A sum of squares for an Ising–XXZ model on two triangles that share a side

Each site has a spin ½ with Pauli matrices X, Y, Z, and a string is a product of these. Enclose the lowest eigenvalue E₀ of
  (a) H = Z₁Z₂ + Z₁Z₃ + Z₂Z₃ + Z₂Z₄ + Z₃Z₄ + 3X₁X₂ + 3Y₁Y₂ + 3X₃X₄ + 3Y₃Y₄
  (b) H = −2Z₁Z₂ − 2Z₁Z₃ − 2Z₂Z₃ − 2Z₂Z₄ − 2Z₃Z₄ + 3X₃X₄ + 3Y₃Y₄ + 3X₁X₂ + 3Y₁Y₂
  (c) H = −Z₁Z₂ − Z₁Z₃ − 2Z₂Z₃ − Z₂Z₄ − Z₃Z₄ + 2X₁X₃ + 2Y₁Y₃ + 2X₂X₄ + 2Y₂Y₄

Bounds are rounded outwards (lower ones down, upper ones up). Percentages come from the rounded numbers as printed.

(a) Giving each term its own lowest eigenvalue, E₀ ≥ −17. The aim is to write the energy as a constant plus squares A†A, whose means cannot be negative. H is unchanged by the site permutation (1 4)(2 3). Average the ground state over the group that this generates, and write ≃ between operators that then have equal means. Then H ≃ 2Z₁Z₂ + 2Z₁Z₃ + Z₂Z₃ + 6X₁X₂ + 6Y₁Y₂. In A†A, two strings with real coefficients leave a cross term only if they commute, and a relative factor i reverses that. Take
  A₁ = 12 + Z₂Z₃ + 2Z₂Z₄ + 6X₁X₂ + 6Y₃Y₄
    A₁² = 221 + 24Z₂Z₃ + 48Z₂Z₄ + 144X₁X₂ + 144Y₃Y₄ + 4Z₃Z₄ + 72X₁X₂Y₃Y₄ ≃ 221 + 24Z₂Z₃ + 48Z₁Z₃ + 144X₁X₂ + 144Y₁Y₂ + 4Z₁Z₂ + 72Y₁Y₂X₃X₄
Let W = A₁², and compare it with the energy term by term:
operator | coefficient in W | in 24H
Z₁Z₂ | 4 | 48
Z₁Z₃ | 48 | 48
Z₂Z₃ | 24 | 24
X₁X₂ | 144 | 144
Y₁Y₂ | 144 | 144
Y₁Y₂X₃X₄ | 72 | 0
1 | 221 | 0
So 24H ≃ W − 221 + 44Z₁Z₂ − 72Y₁Y₂X₃X₄. As ⟨W⟩ ≥ 0 and no string's mean exceeds 1 in size, E₀ ≥ (−221 − 44 − 72)/24 = −337/24 ≥ −14.0417.

For an upper bound, take the state with X₁X₂ = Y₁Y₂ = X₃X₄ = Y₃Y₄ = −1. Only products of the fixed strings have nonzero means, so ⟨Z₁Z₂⟩ = ⟨Z₃Z₄⟩ = −1, ⟨Z₁Z₃⟩ = ⟨Z₂Z₃⟩ = ⟨Z₂Z₄⟩ = 0. This gives ⟨H⟩ = −1 − 1 + 3·(−1) + 3·(−1) + 3·(−1) + 3·(−1) = −14.

Hence −14.0417 ≤ E₀ ≤ −14, a gap of 0.30% of the trial energy's depth below the spectrum's mean (at 0). Numerically (uncertified) E₀ ≈ −14.0416, so the upper bound has over 99% of the slack.

(b) Term by term, E₀ ≥ −22. Average as before. Then H ≃ −4Z₁Z₂ − 4Z₁Z₃ − 2Z₂Z₃ + 6X₁X₂ + 6Y₁Y₂. Take
  A₁ = 2 − 7Z₂Z₃ + 2Z₂Z₄ + 3Z₃Z₄ − 4iZ₂Y₃X₄ + 4iZ₂X₃Y₄
    A₁†A₁ = 98 − 16Z₂Z₃ − 34Z₂Z₄ − 48Z₃Z₄ + 72X₃X₄ + 72Y₃Y₄ ≃ 98 − 16Z₂Z₃ − 34Z₁Z₃ − 48Z₁Z₂ + 72X₁X₂ + 72Y₁Y₂
Let W = A₁†A₁:
operator | in W | in 12H
Z₁Z₂ | −48 | −48
Z₁Z₃ | −34 | −48
Z₂Z₃ | −16 | −24
X₁X₂ | 72 | 72
Y₁Y₂ | 72 | 72
1 | 98 | 0
So 12H ≃ W − 98 − 14Z₁Z₃ − 8Z₂Z₃. Thus E₀ ≥ (−98 − 14 − 8)/12 = −10.

For an upper bound, take these blocks side by side (unnormalized, with Z = 1 on ↑):
  |↑↑⟩ on sites 1 and 2, with ⟨Z₁⟩ = ⟨Z₂⟩ = ⟨Z₁Z₂⟩ = 1, ⟨X₁X₂⟩ = ⟨Y₁Y₂⟩ = 0
  |↑↑⟩ on sites 3 and 4, with ⟨Z₃⟩ = ⟨Z₄⟩ = ⟨Z₃Z₄⟩ = 1, ⟨X₃X₄⟩ = ⟨Y₃Y₄⟩ = 0
A term's mean is the product of its parts' means in the blocks. This gives ⟨H⟩ = −2 − 2 − 2 − 2 − 2 = −10. The bounds meet, so E₀ = −10.

(c) Term by term, E₀ ≥ −14. Average as before. Then H ≃ −2Z₁Z₂ − 2Z₁Z₃ − 2Z₂Z₃ + 4X₁X₃ + 4Y₁Y₃. Take
  A₁ = 5Y₁ + 6Y₃ − 4iX₁Z₂ − iZ₁X₃ − 4iZ₂X₃ − 2iX₁Z₃
    A₁†A₁ = 98 + 64Y₁Y₃ − 32Z₁Z₂ + 66X₁X₃ − 32Z₁Z₃ − 32Z₂Z₃
Let W = A₁†A₁:
operator | in W | in 16H
Z₁Z₂ | −32 | −32
Z₁Z₃ | −32 | −32
Z₂Z₃ | −32 | −32
X₁X₃ | 66 | 64
Y₁Y₃ | 64 | 64
1 | 98 | 0
So 16H ≃ W − 98 − 2X₁X₃. Thus E₀ ≥ (−98 − 2)/16 = −25/4 = −6.25.

For an upper bound, take the state with X₁X₃ = Y₁Y₃ = X₂X₄ = Y₂Y₄ = −1. Then ⟨Z₁Z₂⟩ = ⟨Z₂Z₃⟩ = ⟨Z₃Z₄⟩ = 0, ⟨Z₁Z₃⟩ = ⟨Z₂Z₄⟩ = −1. This gives ⟨H⟩ = 1 + 1 + 2·(−1) + 2·(−1) + 2·(−1) + 2·(−1) = −6.

Hence −6.25 ≤ E₀ ≤ −6, a gap of 4.2% of the trial energy's depth below the spectrum's mean (at 0). Numerically E₀ ≈ −6.0000, so the lower bound has all of the slack.